Ground state of 23 particles with the Coulomb repulsion 1/r on a cone

23 identical classical particles lie on the cone z = ρ, ρ ≤ 1 (ρ is the distance from the z axis). Each of the 253 pairs adds v = 1/r, with r the straight-line distance. Enclose the lowest energy E₀ over all configurations.

Bounds, including the cost of any other n, are rounded outwards (lower ones down, upper ones up). Gaps come from the printed bounds.

The tangent in r² at r = 1.45 gives v ≥ 1.0344 − 0.16401r² (rounded outwards). All points lie in a ball of squared radius 1, so Σ_pairs r² ≤ 529, and E₀ ≥ 174.9. A regular 23-gon at ρ = 1 has the distances 0.272, 0.54, 0.797, 1.039, 1.262, 1.462, 1.634, 1.776, 1.885, 1.958, 1.995. Unrounded, they give v = 3.67, 1.85, 1.26, 0.962, 0.792, 0.684, 0.612, 0.563, 0.531, 0.511, 0.501, so E₀ ≤ 274.6.

The best of 600 numerical descents (point group Cs), with its particles grouped by place on the meridian, and with distances and energies from the unrounded positions:
particles | ρ | z | azimuths φ (°) | nearest r | Σv within
1 | 0 | 0 | – | 0.626 | 0
5 | 0.44 to 0.52 | 0.44 to 0.52 | 51 122 196 267 339 | 0.575 | 13.9791
17 | 1 | 1 | 0 21 42 64 85 106 127 148 170 191 212 233 254 276 297 318 339 | 0.36 to 0.37 | 136.0752
Pairs between rows add 7.2403 (1 with 2), 12.0208 (1 with 3), 76.8538 (2 with 3). The total, verified and rounded up, gives E₀ ≤ 246.170.

Let K(x, x′) = Σ_m K_m(s, s′) cos m(φ − φ′), s being the place on the meridian. If each K_m is a positive semidefinite form in a few functions of s, then Σ_ij K, with i = j included, is a sum of squares. Subtracting it and sharing the one-body terms among the pairs gives E₀ ≥ 253 min [v − 2K(x, x′) + W(x) + W(x′)] with W = −K(x, x)/22. With functions adapted to the trial configuration above, a semidefinite program picks K at sampled positions, and the minimum is then bounded rigorously on small cells that cover all positions. Its dual, the relaxed optimum, is a pair distribution that no configuration need have. The table gives its (uncertified) particle count and mean z in zones cut midway between the rows above. Gaps are relative to 23a|v′(a)| = 62.7, with a = 0.367 the median nearest distance.
functions for m = 0, 1, … | relaxed optimum | lower bound | gap | seconds
4 2 2 1 | 1.54 at ≈0, 0.39 at 0.51, 21.07 at 1 | 215.3 | 49% | 5.2
5 3 3 2 1 1 1 | 1.28 at ≈0, 3.18 at 0.46, 18.54 at 1 | 236.22 | 16% | 6.0
7 5 4 4 3 2 2 1 1 1 | 1.07 at ≈0, 4.2 at 0.46, 17.73 at 1 | 243.62 | 4.1% | 9.8
9 7 6 6 5 5 4 4 3 2 2 1 1 1 1 | 1 at ≈0, 5 at 0.49, 17 at 1 | 246.050 | 0.19% | 14
12 10 9 9 8 7 7 6 5 5 4 4 3 3 2 2 2 1 1 1 1 | 1 at ≈0, 5 at 0.49, 17 at 1 | 246.138 | 0.051% | 23

A harmonic costs nothing on a thin ring where its own sum vanishes. On the trial's largest row, the unrounded angles give Σ_ij cos m(φ − φ′) = 5×10⁻⁶, 0.003, 0.0009, 8×10⁻⁷, 0.0009, 4×10⁻⁷, 1×10⁻⁵, 2×10⁻⁶, 4×10⁻⁶, 3×10⁻⁵, 2×10⁻⁶, 0.01, 8×10⁻⁶, 0.02 for m = 1 to 14. Most of the best kernel's gap of 0.032 is lost in passing from sampled positions to whole cells.

The number n of particles with z < 0.75 is 6 in the trial and 6 in the best kernel's relaxed optimum. Once n is fixed, pairs with two, one or no particles there can have separate minima. For n = 6 a new kernel gives 15 × 0.94981 + 102 × 0.979466 + 136 × 0.970527 ≥ 246.144. One more kernel is made for n = 0 to 5 together and one for n = 7 to 23 together (68 s in all), and each n takes the best bound from any kernel, the earlier ones included:
n | E, at least
0 to 3 | 248.054
4 | 247.442
5 | 246.627
6 | 246.144
7 | 246.464
8 | 247.113
9 to 23 | 247.743
Every ground state thus has n = 6, and any other n costs at least 0.29 more. In all, 246.144 ≤ E₀ ≤ 246.170, a gap of 0.041% against the tangent's 114%.